Free energy of the spin-1 Ising antiferromagnet in a field on the close-packed triangular bilayer

The infinite close-packed triangular bilayer has sites A and B in each cell (x,y). The bonds are A–A(1,0), A–A(0,1), A–A(1,−1), A–B, A–B(−1,0), A–B(0,−1), B–B(1,0), B–B(0,1), B–B(1,−1) and their translates, where a bare letter means cell 0. Each site has a spin σ = +1, 0 or −1. The Boltzmann weight has a factor (10/11)^(σᵢσⱼ) for each bond and 2^σᵢ for each site. Z sums these weights on a box of N sites with free boundaries. Bound p = lim (ln Z)/N, which is −βf per site.

Bounds are rounded outwards (lower ones down, upper ones up). Gaps and percentages come from the printed numbers.

Give the states +, 0, − independent probabilities (17/35, 11/35, 1/5) on every site. By Gibbs–Bogoliubov, p is at least any state's entropy plus its mean log weight, here 1.0364 + (18/49) ln(10/11) + (2/7) ln 2, so p ≥ 1.1994.

Order the sites by y, then x, then letter, and write the weight as a product of one factor W per site, which depends on that site and on a few earlier ones, its shield. Summing over the last site turns its W into a number R(shield), and so on backwards, so each site multiplies Z by between min R and max R. Moving a positive factor from some sites in one W to their translates in another leaves p unchanged, and can make R more even. Each site is numbered 0, and its shield 1, 2, … is the first k of its list, but always includes those before the semicolon, with which it interacts.
A: B(−1,0), A(−1,0), A(1,−1), B(0,−1), A(0,−1); B(1,−1), A(2,−1)
B: A, B(−1,0), B(1,−1), B(0,−1); B(2,−1), A(2,−1), A(1,−1)

With nothing moved, only the sites that interact with site 0 matter.
A: W = (10/11)^(σ₀σ₁ + σ₀σ₂ + σ₀σ₃ + σ₀σ₄ + σ₀σ₅) · 2^σ₀. The 243 sums run from R(+++++) = 1.242 + 1 + 0.805 = 3.047 to R(−−−−−) = 3.221 + 1 + 0.310 = 4.531.
B: W = (10/11)^(σ₀σ₁ + σ₀σ₂ + σ₀σ₃ + σ₀σ₄) · 2^σ₀. The 81 sums run from R(++++) = 1.366 + 1 + 0.732 = 3.098 to R(−−−−) = 2.928 + 1 + 0.342 = 4.270.
Hence, rounding outwards, 3.047 × 3.098 ≤ e^(2p) ≤ 4.532 × 4.270, and 1.122 ≤ p ≤ 1.482.

At k = 4, move factors from 2 of A to 0 of A; 5 of A to 0 of A; 1 of A to 0 of B; 4 of A to 0 of B; 2 of B to 0 of B and 3 of B to 0 of B.
A: W = (10/11)^(σ₀σ₁ + σ₀σ₂ + σ₀σ₃ + σ₀σ₄ + σ₀σ₅) · 2^σ₀ · (23/24)^(2σ₀ − σ₁ − σ₂ − σ₄ − σ₅). The 243 sums run from R(+−+−−) = 1.856 + 0.918 + 0.455 = 3.229 to R(++−++) = 1.636 + 1.186 + 0.859 = 3.681.
B: W = (10/11)^(σ₀σ₁ + σ₀σ₂ + σ₀σ₃ + σ₀σ₄) · 2^σ₀ · (23/24)^(2σ₀) · (22/23)^(2σ₀ − σ₂ − σ₃). The 81 sums run from R(+−−+) = 1.538 + 0.915 + 0.544 = 2.997 to R(−++−) = 1.837 + 1.093 + 0.650 = 3.580.
Hence, rounding outwards, 3.228 × 2.996 ≤ e^(2p) ≤ 3.681 × 3.581, and 1.134 ≤ p ≤ 1.290.

Next, arbitrary moved factors are optimized for each side separately, the lower one by a local search. The upper bound is then the Markov entropy decomposition, which replaces the entropy per site by that of a site given its shield. Gaps are relative to Δ = p − 1.0986, the gain over uniformly random states, which is 0.108 at the midpoint of the best bounds.
k | shield states | p ≥ | p ≤ | gap/Δ | time
4 | 324 | 1.2011 | 1.2110 | 9.2% | 0.5 s
5 | 486 | 1.2017 | 1.2105 | 8.1% | 0.7 s
6 | 1,458 | 1.2036 | 1.2091 | 5.1% | 2 s
7 | 4,374 | 1.20572 | 1.20657 | 0.79% | 15 s

Adding A(2,−1) for A and A(1,−1) for B at k = 7 divides the gap by 6.5, while adding B(2,−1) for B at k = 5 removes 11% of it. The Bethe approximation, 1.20696, lies 0.36% of Δ above the best upper bound. At k = 5, the upper bound is 1.482 with nothing moved, 1.2335 with one-site factors, 1.2107 with pairs and 1.2105 with triples, as with all factors.

The local distribution that attains the k = 7 upper bound has, uncertified, ⟨σᵢσⱼ⟩ = 0.048 and ⟨σᵢ⟩ = 0.284, against 0.082 and 0.286 in the product state. With the weight 2^(σᵢ) changed to w^(σᵢ), w = 40/21 gives p ≤ 1.19318 and w = 21/10 gives p ≤ 1.22089. As p is convex in ln w, with slope ⟨σᵢ⟩, chords to p ≥ 1.20572 prove 0.257 ≤ ⟨σᵢ⟩ ≤ 0.311, averaged over sites.